Consistent marginals for the spin-3/2 XXZ chain

Each site n ∈ ℤ has a spin Sₙ of length 3/2 (ħ = 1), and

H = Σₙ [SˣₙSˣₙ₊₁ + SʸₙSʸₙ₊₁ + 2 SᶻₙSᶻₙ₊₁].

Bound the ground-state energy per site, e, by requiring a cluster's density matrix to look translation invariant.

Gaps and percentages come from the printed, rounded numbers, unless stated otherwise.

On S₁S₂S₃, sharing each term equally among its copies gives

K = (1/2) (Sˣ₁Sˣ₂ + Sʸ₁Sʸ₂ + Sˣ₂Sˣ₃ + Sʸ₂Sʸ₃) + Sᶻ₁Sᶻ₂ + Sᶻ₂Sᶻ₃,

whose translates add up to H. The lowest sectors of K begin at −3.824 for total Sᶻ = ±½ (12 states), −4.83831 for ±3/2 (10) and −2.085 for ±5/2 (6). The lowest is a root of 32λ⁴ + 160λ³ − 132λ² − 810λ − 243. So e ≥ −4.8384 (bounds are verified and rounded outwards). Averaged over translations, the true state has the same reduced density matrix (marginal) on S₁S₂ and S₂S₃, and minimizing ⟨K⟩ under that condition raises the bound to −4.7515. To see what matters, each row below requires one more operator to have the same mean on all its copies in the cluster. Each was picked for its gain and simplicity, from up to 13 tried at that step.

operator | copies' means in the previous optimal density matrix | e ≥ | part of the full gain so far
(Sᶻₙ)² | 2.14, 2.05, 2.14 | −4.7529 | 98%

The multipliers of these conditions add terms that cancel between translates. Rounded, they give the certificate

K′ = 0.5 (Sˣ₁Sˣ₂ + Sʸ₁Sʸ₂) + 0.5 (Sˣ₂Sˣ₃ + Sʸ₂Sʸ₃) + Sᶻ₁Sᶻ₂ + Sᶻ₂Sᶻ₃ + 0.6 (Sᶻ₁)² − 1.2 (Sᶻ₂)² + 0.6 (Sᶻ₃)².

The lowest sectors of K′ begin at −4.731 for total Sᶻ = ±½, −4.75405 for ±3/2 and −1.360 for ±5/2. So e ≥ −4.7541. The last row's −4.7529 uses the multipliers before rounding, and the full −4.7515 uses all the conditions, in separate certificates.

On S₁…S₄, equal shares give −4.8064, and equal marginals on S₁S₂S₃ and S₂S₃S₄ give −4.7474.

operator | copies' means in the previous optimal density matrix | e ≥ | part of the full gain so far | lost if only this row is dropped (from unrounded values)
SᶻₙSᶻₙ₊₁ | −2.097, −2.030, −2.097 | −4.7528 | 91% | 0.5%
SˣₙSˣₙ₊₁ + SʸₙSʸₙ₊₁ | −0.61, −0.49, −0.61 | −4.7488 | 98% | 7%
(Sᶻₙ)² | 2.132, 2.125, 2.125, 2.132 | −4.7477 | 99.5% | 2%

Rounded, the multipliers of these conditions give

K″ = 0.25 (Sˣ₁Sˣ₂ + Sʸ₁Sʸ₂) + 0.5 (Sˣ₂Sˣ₃ + Sʸ₂Sʸ₃) + 0.25 (Sˣ₃Sˣ₄ + Sʸ₃Sʸ₄) + 0.5 Sᶻ₁Sᶻ₂ + Sᶻ₂Sᶻ₃ + 0.5 Sᶻ₃Sᶻ₄ + 0.25 (Sᶻ₁)² − 0.25 (Sᶻ₂)² − 0.25 (Sᶻ₃)² + 0.25 (Sᶻ₄)².

The lowest sectors of K″ begin at −4.75101 for total Sᶻ = 0, −4.549 for ±1 and −3.835 for ±2. So e ≥ −4.7511. The last row's −4.7477 uses the multipliers before rounding, and the full −4.7474 uses all the conditions, in separate certificates.

Matrix-product states of bond dimension χ give e ≤ −4.727 (χ = 2) and −4.734 (χ = 4 to 32). The best product state found has −4.500, so the correlation energy is about 0.234. The table's three lower bounds impose no condition, equal means for the terms of H, and equal marginals. The gap from the third to −4.734 is given relative to the correlation energy.

cluster | states | no condition | terms of H | marginals | gap | time
S₁S₂ | 16 | −5.303 | −5.303 | −5.303 | 243% | 0.04 s
S₁S₂S₃ | 64 | −4.8384 | −4.8384 | −4.7515 | 7.5% | 0.07 s
S₁…S₄ | 256 | −4.8064 | −4.7488 | −4.7474 | 5.7% | 0.2 s

Hence −4.7474 ≤ e ≤ −4.734. The lower bound comes from the marginals on S₁…S₄, by a separate certificate that is not printed. On S₁…S₄, operators outside H close 9% of the gap left at −4.7488.

uncertified mean | optimum on 3 spins | on 4 | trial state
SˣₙSˣₙ₊₁ + SʸₙSʸₙ₊₁ | −0.573 | −0.556 | −0.489
SᶻₙSᶻₙ₊₁ | −2.089 | −2.095 | −2.123
(Sᶻₙ)² | 2.122 | 2.126 | 2.149

The optimum has entropy 1.30 bits on S₁S₂S₃ but 1.41 on S₁S₂, a drop that no translation-invariant state can have. On S₁…S₄ the drop is 1.3 bits.

With coefficient g on O = SᶻₙSᶻₙ₊₁, equal marginals within S₁…S₄ and freshly optimized trial states with χ ≤ 16 give:

g | e ≥ | e ≤ | product state | gap | ⟨O⟩ at the optimum | in the trial state
0.5 | −2.673 | −2.566 | −2.250 | 34% | −0.441 | −0.369
1 | −3.001 | −2.827 | −2.250 | 30% | −1.000 | −0.928
2 | −4.7474 | −4.734 | −4.500 | 5.7% | −2.095 | −2.123
3 | −6.9054 | −6.9026 | −6.7500 | 1.8% | −2.194 | −2.197
4 | −9.11458 | −9.11357 | −9.00000 | 0.89% | −2.220 | −2.221